Ground state of 8 logarithmic charges on the half-line x > 0 beside 1 fixed charge

8 classical unit charges move on the half-line x > 0, with the pair energy −ln|x − x′|. Each also has the energy U(x) = (1/2)x − 5 ln|x|, from a uniform field and a charge 5 fixed at 0. Find the lowest energy E₀, and how close small clusters come to it from below.

Bounds are rounded outwards (lower ones down, upper ones up). Gaps come from the printed bounds.

With the order fixed, every term is convex, so the energy lies above its tangent plane and a stationary point is that sector's minimum. Following Stieltjes, let y = Π(x − x_i). The force on x_i from the other mobile charges is y″/(2y′), and must equal U′ = 1/2 − 5/x. So xy″ + (−x + 10)y′ vanishes at all 8 zeros of y, and is a multiple of y. The leading power fixes the factor as −8.

The operator acts as x ↦ −x + 10, x² ↦ −2x² + 22x, x³ ↦ −3x³ + 36x², x⁴ ↦ −4x⁴ + 52x³, x⁵ ↦ −5x⁵ + 70x⁴, x⁶ ↦ −6x⁶ + 90x⁵, x⁷ ↦ −7x⁷ + 112x⁶, x⁸ ↦ −8x⁸ + 136x⁷. Matching powers from the top, each coefficient is the one before times −136, −56, −30, −35/2, −52/5, −6, −22/7, −5/4, so y is proportional to the Laguerre polynomial x⁸ − 136x⁷ + 7616x⁶ − 228480x⁵ + 3998400x⁴ − 41583360x³ + 249500160x² − 784143360x + 980179200, with zeros at 3.585, 6.08, 9.043, 12.59, 16.852, 22.033, 28.52, 37.297.

The energy needs only symmetric functions. The discriminant Π(x_i − x_j)² is 2⁷²·3¹⁶·5¹⁰·7¹¹·11·13³·17⁷, while |y(0)| = 2⁸·3²·5²·7·11·13·17 and Σx = 136. So
E₀ = 68 − 76 ln 2 − 18 ln 3 − 15 ln 5 − 10.5 ln 7 − 5.5 ln 11 − 6.5 ln 13 − 8.5 ln 17,
which lies between −102.970741 and −102.970740.

Cluster bounds, for comparison. Averaging over all subsets of m charges, E is 56/(m(m − 1)) times the mean energy of a subset in the weaker field tU, with t = (m − 1)/7. The same equation gives a subset's minimum. The last column is the gap per pair, relative to the unit coupling.
m | t | polynomial | best positions | minimum | factor | lower bound | gap
2 | 1/7 | x² − 34x + 170 | 6.091, 27.909 | −4.32256 | 28 | −121.032 | 65%
3 | 2/7 | 2x³ − 102x² + 1377x − 4590 | 5.01, 14.588, 31.402 | −12.12404 | 28/3 | −113.158 | 36%
4 | 3/7 | 9x⁴ − 612x³ + 13464x² − 110704x + 276760 | 4.464, 10.526, 19.566, 33.443 | −23.41927 | 14/3 | −109.290 | 23%
5 | 4/7 | 32x⁵ − 2720x⁴ + 82960x³ − 1119960x² + 6579765x − 13159530 | 4.126, 8.563, 14.611, 22.868, 34.831 | −38.17159 | 14/5 | −106.881 | 14%
6 | 5/7 | … | 3.893, 7.402, 11.907, 17.691, 25.252, 35.856 | −56.35751 | 28/15 | −105.201 | 8.0%
7 | 6/7 | … | 3.72, 6.631, 10.208, 14.619, 20.096, 27.073, 36.653 | −77.96107 | 4/3 | −103.949 | 3.5%